Counting the levels of AlN¹⁹⁺ under −8 at R = 1

An electron in ℝ³ has H = −½Δ − 13/r_A − 7/r_B in atomic units, with A and B fixed 1 apart. How many states, not counting spin, lie below E = −8?

Intervals for energies are rounded outwards (lower ends down, upper ends up). The percentage comes from the printed numbers.

The united atom, of charge 20, has n < 5 there, or 1 + 4 + 9 + 16 = 30 states. The classical phase space holds 37.3. None of this is a proof.

With ξ = r_A+r_B, η = r_B−r_A and axial angular momentum ±m, 2r_Ar_B(H + 8) splits into
X = −∂(ξ²−1)∂ + m²/(ξ²−1) + 4(ξ²−1) − 20ξ and Y = −∂(1−η²)∂ + m²/(1−η²) + 4(1−η²) − 6η.
Its positive prefactor keeps the number of negative directions, so each pair of eigenvalues with αᵢ + βⱼ < 0 is one level under −8, whose united-atom name has l = j+m and n = i+l+1. On Laguerre and Legendre series X and Y are diagonal plus squares. Dropping all squares gives αᵢ ≥ 4(2i+m+1) − m²/4 − 40 and βⱼ ≥ l(l+1) − 6. Keeping the squares among the first N and L coefficients raises these floors, and setting the other coefficients to zero gives ceilings. That brackets the number of levels at each m:
N | L | m=0 | m=1 | m=2 | m=3 | m≥4 | states | time
0 | 0 | 0–25 | 0–19 | 0–10 | 0–6 | 0–2 | 0–99 | 1 ms
2 | 3 | 6–22 | 5–15 | 3–7 | 1–2 | 0 | 24–70 | 9 ms
3 | 5 | 11–17 | 8–9 | 4 | 1 | 0 | 37–45 | 10 ms
4 | 7 | 13–14 | 8 | 4 | 1 | 0 | 39–40 | 20 ms
5 | 9 | 13 | 8 | 4 | 1 | 0 | 39 | 20 ms

Here are the eigenvalues, each certified to a unit in its last place, and the last β with which each α has a negative sum. All of them grow with m, so the first empty m ends the list.
m = 0: α = −24.7, −18.2, −10.5, 0.2, 13.2, …; β = −1.5, 5.4, 8.7, 14.4, 22.2, 32.1, …. −24.7 pairs up to 22.2 (1sσ to 5gσ); −18.2 pairs up to 14.4 (2sσ to 5fσ); −10.5 pairs up to 8.7 (3sσ to 5dσ); 0.2 pairs up to −1.5 (4sσ).
m = 1: α = −24.1, −15.8, −6.0, 6.0, …; β = 3.1, 8.9, 14.5, 22.3, 32.2, …. −24.1 pairs up to 22.3 (2pπ to 5gπ); −15.8 pairs up to 14.5 (3pπ to 5fπ); −6.0 pairs up to 3.1 (4pπ).
m = 2: α = −23.1, −13.1, −1.8, …; β = 8.4, 14.8, 22.5, 32.4, …. −23.1 pairs up to 22.5 (3dδ to 5gδ); −13.1 pairs up to 8.4 (4dδ).
m = 3: α = −21.7, −10.3, …; β = 15.0, 22.8, …. −21.7 pairs up to 15.0 (4fφ).
m = 4: α = −20.0, …; β = 23.3, …. No sum is negative.
That makes exactly 13 + 2×(8 + 4 + 1) = 39 states.

Compared with the united atom, 5fσ, 5fπ, 5gσ, 5dσ, 5gπ and 5gδ have sunk below −8. As 39 > 30, merging the nuclei, which does bound the ground state from below, fails for excited ones. The last level in is 5gδ, in [−8.20, −8.19], and the first out is 5gφ, in [−7.67, −7.66]. Phase space was 4.4% too low.

At R = 2, X's last terms become 16(ξ²−1) − 40ξ, and Y's 16(1−η²) − 12η.
m = 0: α = −37.58, −26.86, −11.50, 7.22, …; β = −3.52, 11.41, 16.71, 21.71, 29.06, 38.73, …. −37.58 pairs up to 29.06 (1sσ to 5gσ); −26.86 pairs up to 21.71 (2sσ to 5fσ); −11.50 pairs up to 11.41 (3sσ, 4pσ).
m = 1: α = −33.9, −20.3, −3.0, …; β = 5.0, 17.4, 22.2, 29.4, 38.9, …. −33.9 pairs up to 29.4 (2pπ to 5gπ); −20.3 pairs up to 17.4 (3pπ, 4dπ).
m = 2: α = −29.61, −13.68, …; β = 13.72, 23.69, 30.24, …. −29.61 pairs up to 23.69 (3dδ, 4fδ).
m = 3: α = −24.9, −7.1, …; β = 22.7, 31.8, …. −24.9 pairs up to 22.7 (4fφ).
m = 4: α = −20.0, …; β = 32.4, …. No sum is negative.
That makes exactly 11 + 2×(6 + 2 + 1) = 29 states. From R = 1, the list loses 4dδ, 4pπ, 4sσ, 5gδ, 5fπ and 5dσ.

At R = 4, X's last terms become 64(ξ²−1) − 80ξ, and Y's 64(1−η²) − 24η.
m = 0: α = −68.62, −42.57, −11.86, 22.63, …; β = −7.51, 23.47, 37.24, 49.58, 59.95, 68.37, 78.34, …. −68.62 pairs up to 68.37 (1sσ to 6hσ); −42.57 pairs up to 37.24 (2sσ to 4dσ); −11.86 pairs up to −7.51 (3sσ).
m = 1: α = −56.8, −28.3, 4.4, …; β = 9.0, 37.8, 50.2, 60.6, …. −56.8 pairs up to 50.2 (2pπ to 4fπ); −28.3 pairs up to 9.0 (3pπ).
m = 2: α = −44.8, −13.9, …; β = 25.6, 51.9, …. −44.8 pairs up to 25.6 (3dδ).
m = 3: α = −32.5, …; β = 42.2, …. No sum is negative.
That makes exactly 10 + 2×(4 + 1) = 20 states. From R = 1, the list gains 6hσ but loses 4fφ, 4fδ, 4dδ, 4dπ, 4pπ, 4pσ, 4sσ, 5gδ, 5gπ, 5fπ, 5fσ and 5dσ.